Casimir bounds for Ni₈ as a ring of 8 with second-neighbour bonds

All 8 sites are Ni²⁺ (s = 1). H = Σ J Sᵢ·Sⱼ over 16 bonds (model values, cm⁻¹):
J = 10 on 1–3, 1–7, 2–4, 2–8, 3–5, 4–6, 5–7, 6–8
J = 4 on 1–2, 1–8, 2–3, 3–4, 4–5, 5–6, 6–7, 7–8
Bound E₀, the lowest of its 6561 energies, by splitting H into solvable pieces.

Bounds are rounded outwards (lower ones down, upper ones up). Gaps, the slack and its shares come from the printed numbers.

If H is a sum of pieces, E₀ is at least the sum of their lowest eigenvalues. S(A) sums the spins on the sites A, so S(A)² = Σ s(s+1) + 2Σ Sᵢ·Sⱼ. Two such spins of sizes a and b, coupled to c (written a ⊗ b → c), have S(A)·S(B) = [c(c+1) − a(a+1) − b(b+1)]/2. Images are under the 16 symmetries generated by (2 8)(3 7)(4 6) and (1 2 3 4 5 6 7 8).

Minimizing each bond, E₀ ≥ −8×4×1×(1 + 1) − 8×10×1×(1 + 1) = −224. That would need S₁·S(2,3,7,8) = −4×2 = −8, below its minimum −5.

A star is a site with some of its neighbours. A linear program shares the couplings among stars:
  2 S₁·S(2,3,7) ≥ −2×1×(3 + 1) = −8 [16 images]
  S₁·S(3,7) ≥ −1×(2 + 1) = −3 [8 images]
Pairs in several pieces get their full J: 2×2 = 4 on 1–2; 4×2 + 2×1 = 10 on 1–3 (and pairs equivalent by symmetry). So E₀ ≥ −16×8 − 8×3 = −152. No weights do better: ⟨Sᵢ·Sⱼ⟩ = −1 on 1–2, 1–8, 2–3, 3–4, 4–5, 5–6, 6–7, 7–8; −1.5 on 1–3, 1–7, 2–4, 2–8, 3–5, 4–6, 5–7, 6–8 obeys all such inequalities at this energy. But it makes S(1,2,3)² = 6 + 2×(−2×1 − 1.5) = −1, below its minimum 0.

Adding triangles:
  4 S₁·S(3,7) ≥ −4×1×(2 + 1) = −12 [8 images]
  S(1,2,3)² ≥ 0 [8 images]
Pairs in several pieces get their full J: 2×2 = 4 on 1–2; 2×4 + 2 = 10 on 1–3 (and pairs equivalent by symmetry). Subtract the squares' s(s+1) terms, 24×2 = 48. So E₀ ≥ −8×12 − 48 = −144. Bicliques such as S(1,2)·S(3,8) gain nothing.

S(A)², S(B)² and S(A)·S(B) commute, so mixed pieces are solvable too, bonded or not:
  (4/3) S₁·S(2,3,7,8) + (2/9) S(2,3,7,8)² is least at 1 ⊗ 3 → 2: (4/3)×(−4) + (2/9)×12 = −8/3 [8 images]
  −(4/9) S₁·S(4,5,6) + (1/9) S(4,5,6)² is least at 1 ⊗ 2 → 3: −(4/9)×2 + (1/9)×6 = −2/9 [8 images]
  (10/3) S₁·S(3,7) ≥ −(10/3)×1×(2 + 1) = −10 [8 images]
Pairs in several pieces get their full J: 2×4/3 + 2×4/9 + 2×2/9 = 4 on 1–2; 2×10/3 + 2×4/3 + 4/9 + 2/9 = 10 on 1–3; 2×4/9 − 2×4/9 = 0 on 1–4, 1–5 (and pairs equivalent by symmetry). Subtract the squares' s(s+1) terms, (88/9)×2 = 176/9. So E₀ ≥ −8×8/3 − 8×2/9 − 8×10 − 176/9 = −368/3.

Any state's mean energy bounds E₀ from above. A collinear state with 2, 3, 6, 7 down frustrates 1–8, 2–3, 4–5, 6–7 and gives −8×10 − 4×4 + 4×4 = −80. In a coupled state Sᵢ acts as gᵢS(A) (projection theorem), with g = 1 at first. Joining A to B adds the energy K times the product S(A)·S(B), where K = Σ J gᵢgⱼ over the bonds between them:
  Align S(1,5) to 2: g = 1/2.
  Align S(2,6) to 2: g = 1/2.
  Align S(3,7) to 2: g = 1/2.
  Align S(4,8) to 2: g = 1/2.
  S(1,5) with S(3,7), 2 ⊗ 2 → 0: product (0 − 6 − 6)/2 = −6, K = 4×10×(1/2)×(1/2) = 10, energy −60.
  S(2,6) with S(4,8), 2 ⊗ 2 → 0: product (0 − 6 − 6)/2 = −6, K = 4×10×(1/2)×(1/2) = 10, energy −60.
So E₀ ≤ −2×60 = −120, with S = 0.

method | certified E₀ | relative gap to −120.38
16 bonds | ≥ −224.00 | 86%
+ 88 stars | ≥ −152.00 | 26%
+ 8 triangles | ≥ −144.00 | 20%
+ 10 bicliques | ≥ −144.00 | 20%
24 pieces as above | ≥ −122.67 | 1.9%
SDP, ⟨O†O⟩ ≥ 0 for O linear in the spins (4 moments, <0.1 s) | ≥ −160.01 | 33%
SDP, O quadratic (42 moments, <0.1 s) | ≥ −120.61 | 0.19%
collinear | ≤ −80.00 | 34%
coupled | ≤ −120.00 | 0.32%
diagonalization (blocks ≤ 280, 0.1 s) | −120.39 to −120.38 | 0

Uncertified ⟨Sᵢ·Sⱼ⟩, averaged over images, in the ground state (coupled state in brackets): −0.025 (0.000) on 1–2, −1.495 (−1.500) on 1–3. The last split's slack, −120.38 + 122.67 = 2.29, divides among its pieces by how far their means in that state (from unrounded correlations) exceed their minima:
piece | mean | minimum | share with images
(4/3) S₁·S(2,3,7,8) + (2/9) S(2,3,7,8)² | −2.50 | −8/3 | 58%
−(4/9) S₁·S(4,5,6) + (1/9) S(4,5,6)² | −0.139 | −2/9 | 29%
(10/3) S₁·S(3,7) | −9.965 | −10 | 12%
Rounding makes the shares total 99%.

Diagonalization finds S = 0 for the ground state. It puts other total spins, led by 1, above −110.43, so at least 9.95 cm⁻¹ higher.